The mixture A₅B₂C in a one-dimensional trap, with Gaussian forces

Five bosons A of mass 1, two bosons B of mass 6 and one particle C of mass 2 move in ℝ, each with p²/2m + ½mx² (ħ = ω = 1). A pair at distance r has V = −0.4 exp(−r²/2.25) for AA, V = −0.2 exp(−r²/2.25) for AB, V = 0.2 exp(−r²/2.25) for AC, V = 0.2 exp(−r²/2.25) for BB and V = −0.4 exp(−r²/2.25) for BC. E is the ground-state energy.

Bounds, including those on the pairs' levels, are rounded outwards (lower ones down, upper ones up). The gap and percentages come from the printed numbers.

The total mass is 5 + 12 + 2 = 19. Post's identity makes H − 1/2 a sum of pair terms ½wp² + ½kr² + V, with k = mm′/19 and w = (m + m′)²/(19mm′). Bazley's projection certifies their levels.
pair | number | k | w | √(wk) | first order | level ≥
AA | 10 | 1/19 | 4/19 | 0.10526 | 0.0526 − 0.2910 | −0.2682
AB | 10 | 6/19 | 49/114 | 0.3684 | 0.1842 − 0.1623 | 0.0199
AC | 5 | 2/19 | 9/38 | 0.15789 | 0.0789 + 0.1549 | 0.2256
BB | 1 | 36/19 | 4/19 | 0.6316 | 0.3158 + 0.1867 | 0.5022
BC | 2 | 12/19 | 16/57 | 0.42105 | 0.2105 − 0.3513 | −0.1443
So E ≥ 0.5 − 10 × 0.2682 + 10 × 0.0199 + 5 × 0.2256 + 0.5022 − 2 × 0.1443 = −0.6414.

The internal kinetic energy of A₅ and B₂ can be reshared, since any normalized mix of pᵢ − P/N, pⱼ − P′/N′ and two species' relative momentum is conjugate to r, with P and P′ their total momenta. A share s from N bosons of total mass M gives like pairs w = 4s/M, and n unlike pairs √w = Σ√(s(N − 1)²/Mn) + √((M + M′)²/19MM′n). A gives 0.555 (was 5/19) to AA, 0.428 (was 12/19) to AB and 0.017 (was 2/19) to AC; B gives 0.325 (was 5/19) to AB, 0.539 (was 12/19) to BB and 0.136 (was 2/19) to BC (0.68 s to optimize).
pair | w, rounded down | √(wk) | first order | level ≥
AA | 0.555 × 4/5 ≥ 0.44400 | 0.15287 | 0.0764 − 0.2643 | −0.2173
AB | [√(0.428 × 8/25) + √(0.325 × 1/120) + √(289/11400)]² ≥ 0.33795 | 0.32668 | 0.1633 − 0.1655 | −0.0042
AC | [√(0.017 × 16/25) + √(49/950)]² ≥ 0.10983 | 0.1075 | 0.0538 + 0.1659 | 0.2103
BB | 0.539 × 1/3 ≥ 0.17966 | 0.5834 | 0.2917 + 0.1876 | 0.4790
BC | [√(0.136 × 1/24) + √(49/228)]² ≥ 0.29037 | 0.4282 | 0.2141 − 0.3506 | −0.1400
Now E ≥ 0.5 − 10 × 0.2173 − 10 × 0.0042 + 5 × 0.2103 + 0.4790 − 2 × 0.1400 = −0.4645.

From above take exp(−½Σar²), with a = 0.12 for AA, 0.37 for AB, 0.063 for AC, 1.8 for BB and 0.74 for BC. A pair has ⟨r²⟩ = (1/2)R and ⟨exp(−r²/2.25)⟩ = (1 + R/2.25)^(−1/2), where R is its resistance in a network of conductances a. Modes within A have stiffness 5 × 0.12 + 2 × 0.37 + 1 × 0.063 = 1.403 and within B have stiffness 5 × 0.37 + 2 × 1.8 + 1 × 0.74 = 6.19. Energies are rounded up.
pair | R | (1/4)a(1/m + 1/m′) | (1/4)kR | ⟨V⟩ | all such pairs
AA | 2/1.403 ≈ 1.4255 | 0.06000 | 0.01876 | −0.31296 | −2.34200
AB | (4/5)/1.403 + (1/2)/6.19 + 1/3.9597 ≈ 0.90353 | 0.10792 | 0.07134 | −0.16893 | 0.10330
AC | (4/5)/1.403 + 1/1.372 ≈ 1.299 | 0.02363 | 0.03419 | 0.15925 | 1.08535
BB | 2/6.19 ≈ 0.3231 | 0.15000 | 0.15305 | 0.18703 | 0.49008
BC | (1/2)/6.19 + 1/1.770286 ≈ 0.64566 | 0.12334 | 0.10195 | −0.35259 | −0.25460
With the centre of mass, E ≤ −0.4178.

So −0.4645 ≤ E ≤ −0.4178. The gap 0.0467 is 0.72% of the trial state's Σ|⟨V⟩| = 6.51, and resharing closed 79% of Post's. Gaussians of the unrounded widths overshoot the reshared levels by totals of 0.0096 for AA, 0.0012 for AB, 0.0214 for AC, 0.0001 for BB and 0.0036 for BC, leaving 0.0108 for the trial state's extra kinetic energy and rounding. Attraction wins, as E is below the free 4. Without the trap this state has internal energy −2.346 or less, so some of the atoms bind by themselves.

Changing only AB gives:
V for AB | A's share to AB | Post | reshared | upper
0.2 exp(−r²/2.25) | 0.29 | 2.600 | 2.874 | 2.916
−0.1 exp(−r²/2.25) | 0.398 | 0.184 | 0.380 | 0.424
−0.4 exp(−r²/2.25) | 0.481 | −2.319 | −2.167 | −2.116